Glauber dynamics of the Blume–Capel model on the kagome lattice

Every site of the kagome lattice (each site has 4 neighbours) has a spin +, 0 or −. A configuration's weight has a factor 5/4 per bond that is ++ or −− (its inverse if +−) and 2 per nonzero spin. At rate 1 each site is redrawn given the rest. Bound the generator's least nonzero decay rate Δ, for all large periodic systems whose sides are multiples of 6 cells.

All bounds and ranges are rounded outwards (lower limits down, upper ones up). The percentage width comes from the printed bounds.

Dobrushin's bound. A one-site difference between two coupled copies heals at rate 1. It spreads to a neighbour no faster than its influence, the total variation by which it changes that neighbour's law. So Δ ≥ 1 − Σ influence. Throughout, outside neighbours are treated as independent, even if shared or adjacent, which only adds cases. A site's law, as one neighbour (the partner) changes, with one row for each value of its odds, up to symmetry:
other neighbours | odds +:0:− without the partner | odds if the partner is +, 0, − | influence (decimals rounded up)
+0− | 2:1:2 | 25:10:16, 2:1:2, 16:10:25 | 3/17
++− | 25:10:16 | 625:200:256, 25:10:16, 2:1:2 | 963/5405
++0 | 625:200:256 | 15625:4000:4096, 625:200:256, 25:10:16 | 0.1686
+++ | 15625:4000:4096 | 390625:80000:65536, 15625:4000:4096, 625:200:256 | 0.1504
With the largest influences rounded up, 1 − (4·0.1782) gives Δ ≥ 0.2872.

Pairs. Minus the generator is a sum H of projectors hₓ = 1 − (conditional average over site x), which commute unless adjacent, so H² ≥ H + Σ{h,h′} over bonds. Also {h,h′} ≥ −c(h + h′), with c the two sites' maximal correlation given the rest. The largest distinct values:
their odds without each other | joint weights | c²
625:200:256, 2:1:2 | [[15625,6250,10000], [4000,2000,4000], [4096,2560,6400]] | 0.0273
625:200:256, 16:10:25 | [[31250,15625,31250], [8000,5000,12500], [8192,6400,20000]] | 0.0266
25:10:16, 25:10:16 | [[625,200,256], [200,80,128], [256,128,256]] | 0.0290
25:10:16, 2:1:2 | [[625,250,400], [200,100,200], [256,160,400]] | 0.0301
25:10:16, 16:10:25 | [[1250,625,1250], [400,250,625], [512,400,1250]] | 0.0292
2:1:2, 2:1:2 | [[25,10,16], [10,5,10], [16,10,25]] | 9/289
So c ≤ 3/17. Then 1 − (4·3/17) gives Δ ≥ 5/17.

Clusters. A semidefinite program shares the products in H² among the bonds and the connected sets of k sites, so that each set's Σb{h,h′} + Σah is ≥ 0 for every boundary. Then Δ ≥ 1 − Σa, summed over the sets that contain a site.
k | shapes | boundary cases | Δ ≥ (each a constant) | Δ ≥ (each a depends on the neighbours) | unknowns in the latter | seconds
2 | 1 | 28 | 0.294 | 0.330 | 21 | 0.06
3 | 2 | 203 | 0.313 | 0.344 | 105 | 4
Without the positive products of non-neighbours, k = 3 gives 0.344.

Upper bound. Δ ≤ ⟨H²⟩/⟨H⟩ for any test function. Take Σεₓuₓ, with u = 1, 0, −1 on +, 0, − and ε of one sign. With dₓ = hₓuₓ, the ratio is 1 + 2Σ_bonds Re(ε*ε′)⟨dd′⟩/Σ_sites |ε|²⟨d²⟩. Each average lies between its extremes over all boundary conditions of a surrounding patch:
patch | ⟨d²⟩ | ⟨dd′⟩ | Δ ≤
7 sites (0.03 s) | 0.676 to 0.717 | −0.116 to −0.106 | 0.409
10 sites (0.06 s) | 0.688 to 0.71 | −0.116 to −0.109 | 0.386
12 sites (0.2 s) | 0.694 to 0.709 | −0.115 to −0.11 | 0.380
Per cell, the last is 1 + (−12·0.11)/(3·0.709). So 0.344 ≤ Δ ≤ 0.380, a width of 9.5% of the upper bound.